Ising model on the square-hexagon-dodecagon lattice, with J₁, J₁′, J₂ and J₃

The infinite square-hexagon-dodecagon lattice has sites (1,−4), (3,−4), (4,−3), (4,−1), (−4,1), (3,1), (4,2), (−4,3), (1,3), (−3,4), (−1,4), (2,4), repeated with periods (5,5) and (−5,10), with metric R² = x² + xy + y². Each site has a spin σ = ±1, and H = Σ J σᵢσⱼ, counting each pair once, with couplings labelled by symmetry class.

class | R² | example | pairs per site
1 | 3 | (3,1) to (4,2) | 1/2
1′ | 3 | (4,−1) to (3,1) | 1/2
2 | 4 | (3,1) to (1,3) | 1/2
3 | 7 | (4,2) to (1,3) | 1/2

Bound the ground-state energy per site, E₀, for (J₁, J₁′, J₂, J₃) = (−6, 4, −5, 3), (−8, 9, 9, −2), (5, −5, 3, 1) and (20, −20, −19, −4).

With spatial averages C = ⟨σᵢσⱼ⟩, the energy per site is E = (1/2)J₁C₁ + (1/2)J₁′C₁′ + (1/2)J₂C₂ + (1/2)J₃C₃. An inequality that holds in every state of a small cluster can be averaged over all the cluster's symmetry images. That makes it a linear constraint on these moments in any configuration, periodic or not. Below, a, b, c, … are the values on a cluster's sites, in order, and brackets give the classes of their pairs. Each step adds a constraint that the last optimum violates, and minimizes E again. The steps were picked from a wider search, with the final certificate known.

For (−6, 4, −5, 3), E = −3C₁ + 2C₁′ − (5/2)C₂ + (3/2)C₃. Term by term, E ≥ −9 at the moments (C₁, C₁′, C₂, C₃) = (1, −1, 1, −1).
On the right triangle a (3,1), b (4,2), c (1,3) [ab in class 1; ac in 2; bc in 3], ⟨(b+c−a)²⟩ = 3 − 2C₁ − 2C₂ + 2C₃ ≥ 1, as the sum is odd, so L₁ = 1 − C₁ − C₂ + C₃ ≥ 0. It was −2 at the last optimum; now linear programming gives E ≥ −6 at (1, −1, 1, 1).
On the regular hexagon a (3,1), b (4,2), c (6,1), d (7,−1), e (6,−2), f (4,−1) [ab, cd, ef in 1; bc, de, fa in 1′], one of a = b, b ≠ c, c = d, d ≠ e, e = f, f ≠ a must fail. Their failure rates obey 3(1 − C₁)/2 + 3(1 + C₁′)/2 ≥ 1, or L₂ = 4 − 3C₁ + 3C₁′ ≥ 0. It was −2; now E ≥ −5 at (1/3, −1, 1, 1/3).
The certificate is E + 5 = (3/2)L₁ + (1/2)L₂ + (1/2)(1 + C₁′) + (1 − C₂), in which no term is negative. From above, a search of periodic cells suggests σ = −1 only at (2,−11), (2,−6), (4,−6), (3,1), (6,1), (8,1), (−11,2), (−6,2), (1,3), (−6,4), (1,6), (1,8), with periods (5,5), (15,−15) (24-site cell). Per cell 4 of 12, 12 of 12, 0 of 12 and 4 of 12 pairs are antiparallel, which matches the optimum, so E₀ = −5.
Relative to the ordering energy (a uniformly random configuration’s energy minus this one’s), 5, the gap went 80%, 20%, 0, and dropping one constraint reopens it to 53% (L₁) or 20% (L₂). For general couplings the multipliers are J₃/2 on L₁, (−J₁ − J₃)/6 on L₂, (J₁ + J₁′ + J₃)/2 on (1 + C₁′) and (−J₂ − J₃)/2 on (1 − C₂). Varying J₂ alone, the proof holds for J₂ ≤ −3. Above −3 the structure is beaten by σ = −1 only at (4,−1), (6,1), (8,1), (1,3), (2,4), (1,8), with periods (5,5), (−5,10) (12-site cell), with moments (1/3, −1, −1/3, −1).

For (−8, 9, 9, −2), E = −4C₁ + (9/2)C₁′ + (9/2)C₂ − C₃. With L₁ and L₂, E ≥ −34/3 at (1/3, −1, −1, 1).
On the sites of L₁, (a−b+c)² ≥ 1 gives L₃ = 1 − C₁ + C₂ − C₃ ≥ 0. It was −4/3; now E ≥ −10 at (1/3, −1, −1, −1/3).
The certificate is E + 10 = L₂ + L₃ + (3/2)(1 + C₁′) + (7/2)(1 + C₂). Take σ = −1 only at (2,−11), (1,−7), (4,−6), (4,−1), (−12,1), (8,1), (−6,2), (4,2), (1,3), (−3,4), (1,6), (1,11), with periods (5,5), (15,−15) (24-site cell). Per cell 4 of 12, 12 of 12, 12 of 12 and 8 of 12 pairs are antiparallel, which matches the optimum, so E₀ = −10.
Relative to the ordering energy, 10, the gap went 13%, 0, and dropping one constraint reopens it to 20% (L₂) or 13% (L₃). The simpler choice of σ = −1 only where x + 2y ≡ 5, 8, 13 mod 15 (12-site cell) has moments (1, −1/3, −1, −1), so the certificate's nonzero term is 1 + C₁′ = 2/3, and it lies (3/2)·(2/3) = 1 above the lower bound.

For (5, −5, 3, 1), E = (5/2)C₁ − (5/2)C₁′ + (3/2)C₂ + (1/2)C₃. With L₁ to L₃, E ≥ −7 at (−1, 1, −1, −1).
On the sites of L₁, (a+b+c)² ≥ 1 gives L₄ = 1 + C₁ + C₂ + C₃ ≥ 0. It was −2; now E ≥ −6 at (−1, 1, −1, 1).
On the regular hexagon a (3,1), b (4,−1), c (6,−2), d (7,−1), e (6,1), f (4,2) [bc, de, fa in 1; ab, cd, ef in 1′], one of a = b, b ≠ c, c = d, d ≠ e, e = f, f ≠ a must fail. Their failure rates obey 3(1 − C₁′)/2 + 3(1 + C₁)/2 ≥ 1, or L₅ = 4 + 3C₁ − 3C₁′ ≥ 0. It was −2; now E ≥ −14/3 at (−1/3, 1, −1, 1/3).
The certificate is E + 14/3 = (1/2)L₄ + (2/3)L₅ + (1/2)(1 − C₁′) + (1 + C₂). Take σ = −1 only where x − y ≡ 2, 5, 10, 13, 22, 23 mod 30 (24-site cell). Per cell 8 of 12, 0 of 12, 12 of 12 and 4 of 12 pairs are antiparallel, which matches the optimum, so E₀ = −14/3.
Relative to the ordering energy, 14/3, the gap went 50%, 29%, 0, and dropping one constraint reopens it to 14% (L₄) or 29% (L₅). As C₃ = 1/3 + L₄ − (1/3)L₅ + (1 − C₁′) − (1 + C₂), any configuration within ε of E₀ has 1/3 − ε ≤ C₃ ≤ 1/3 + 2ε.

For (20, −20, −19, −4), E = 10C₁ − 10C₁′ − (19/2)C₂ − 2C₃. With L₁ to L₅, E ≥ −149/6 at (−1, 1/3, 1, 1).
On the sites of L₁, (a+b−c)² ≥ 1 gives L₆ = 1 + C₁ − C₂ − C₃ ≥ 0. It was −2; now E ≥ −133/6 at (−1/3, 1, 1, −1/3).
The certificate is E + 133/6 = (8/3)L₅ + 2L₆ + 2(1 − C₁′) + (15/2)(1 − C₂). Take σ = −1 only where x − y ≡ 2, 5, 7, 23, 25, 28 mod 30 (24-site cell). Per cell 8 of 12, 0 of 12, 0 of 12 and 8 of 12 pairs are antiparallel, which matches the optimum, so E₀ = −133/6.
Relative to the ordering energy, 133/6, the gap went 12%, 0, and dropping one constraint reopens it to 24% (L₅) or 12% (L₆). For general couplings the multipliers are (J₁ + J₃)/6 on L₅, −J₃/2 on L₆, (−J₁ − J₁′ − J₃)/2 on (1 − C₁′) and (J₃ − J₂)/2 on (1 − C₂). Varying J₂ alone, the proof holds for J₂ ≤ −4.

The searches whose results were kept took 0.2 s.